Two bosons and an impurity in a one-dimensional trap

Two identical bosons A of mass 6 and an atom B of mass 1 move on a continuous line, each in a harmonic trap with ħ = ω = 1. Pairs repel by gδ(x − x′), with g(AA) = 5 and g(AB) = 2. E is the lowest level of even parity of the internal motion, without the centre of mass's ½.

Bounds are rounded outwards (lower ones down, upper ones up). Gaps come from the printed numbers.

In mass-scaled coordinates this is a plane oscillator, where a pair of reduced mass μ makes a δ line of strength γ = g√μ: 5√3 = 8.6603 for AA and 2√(6/7) = 1.8516 for AB. Each ordering fills a wedge of angle φ, with cos²φ = 3 × (6/7)/6² = 1/14 (74.50°) for AAB and cos²φ = (6/7) × (6/7)/1² = 36/49 (31.00°) for ABA. Free levels are 1, 3, 3, 5, 5, 5, 7, 7, …, and hard cores on all three pairs give 1 + 180°/74.50° in AAB, so 1 ≤ E ≤ 3.417.

In the free state with (0, 0) quanta along and across AA, √π V = 8.6603 + 2 × 1.8516 ≈ 12.364, so first order estimates 1 + 12.364/√π = 7.976, beyond even the hard-core value.

Weinstein weakens each line by letting it act on only n Hermite modes. With G their free resolvent, each negative eigenvalue of 1/γ + G(ε) is a level lifted above ε. Take ε = 2.32 and the mode exp(−x²/2), which leaves 1.82 for the motion across. On one line G = Γ(−0.66)/2Γ(−0.16) = 0.2835. Between lines √π G = Σⱼ C(2j, j) 4⁻ʲ cos²ʲφ/(2j + 1 − ε):
AA and AB: −1/1.32 + (1/28)/0.68 + (3/1568)/2.68 + 0.000114/4.68 + 7.12×10⁻⁶/6.68 + …, so the whole series gives G = −0.3974
AB and the other AB: −1/1.32 + (18/49)/0.68 + (486/2401)/2.68 + 0.124/4.68 + 0.0797/6.68 + …, so G = −0.0503.
On AA and the normalized sum of the AB modes (whose coupling to AA gains √2), 1/γ + G = [[0.1155 + 0.2835, −0.5620], [−0.5620, 0.5401 + 0.2835 − 0.0503]], with eigenvalues −0.0062 and 1.18. Of one free level under 2.32, none can stay, so E ≥ 2.32. At 2.37, [[0.450, −0.537], [−0.537, 0.865]] lifts zero of one, too few.

Rayleigh–Ritz with polynomials in each wedge's polar coordinates gives upper bounds. Gaps are relative to the shift from 1, about 1.85.
n | trial functions | lower | upper | gap | time
1 | 6 | 2.32 | 3.05 | 39% | 50 ms
2 | 15 | 2.804 | 2.851 | 2.5% | 50 ms
4 | 45 | 2.8420 | 2.8483 | 0.34% | 70 ms
8 | 91 | 2.8468 | 2.8483 | 0.081% | 0.13 s
16 | 191 | 2.84783 | 2.84821 | 0.021% | 0.34 s
32 | 305 | 2.84808 | 2.84821 | 0.0070% | 0.90 s
So 2.84808 ≤ E ≤ 2.84821. Eight modes give 1.874 without AA (whose trial ⟨V⟩ is 0.132) and 1.876 without AB (whose trial ⟨V⟩ is 0.373).

The same methods enclose the other low levels of this symmetry.
level | free | bounds (lower at n = 8) | all cores hard
second | 3 | [4.5745, 4.5760] | 3 + 180°/74.50° ≈ 5.416 in AAB
third | 3 | [4.7921, 4.7955] | 1 + 360°/74.50° ≈ 5.832 in AAB
fourth | 5 | [5.918259, 5.918276] | 1 + 180°/31.00° ≈ 6.806 in ABA
fifth | 5 | [6.4665, 6.4701] | 5 + 180°/74.50° ≈ 7.416 in AAB
sixth | 5 | [6.7265, 6.7337] | 3 + 360°/74.50° ≈ 7.832 in AAB

Scaling all couplings:
g(AA), g(AB) | lower at n = 16 | upper
0.5, 0.2 | 1.543098 | 1.543148
2.5, 1 | 2.44533 | 2.44574
10, 4 | 3.12457 | 3.12480
50, 20 | 3.359911 | 3.359981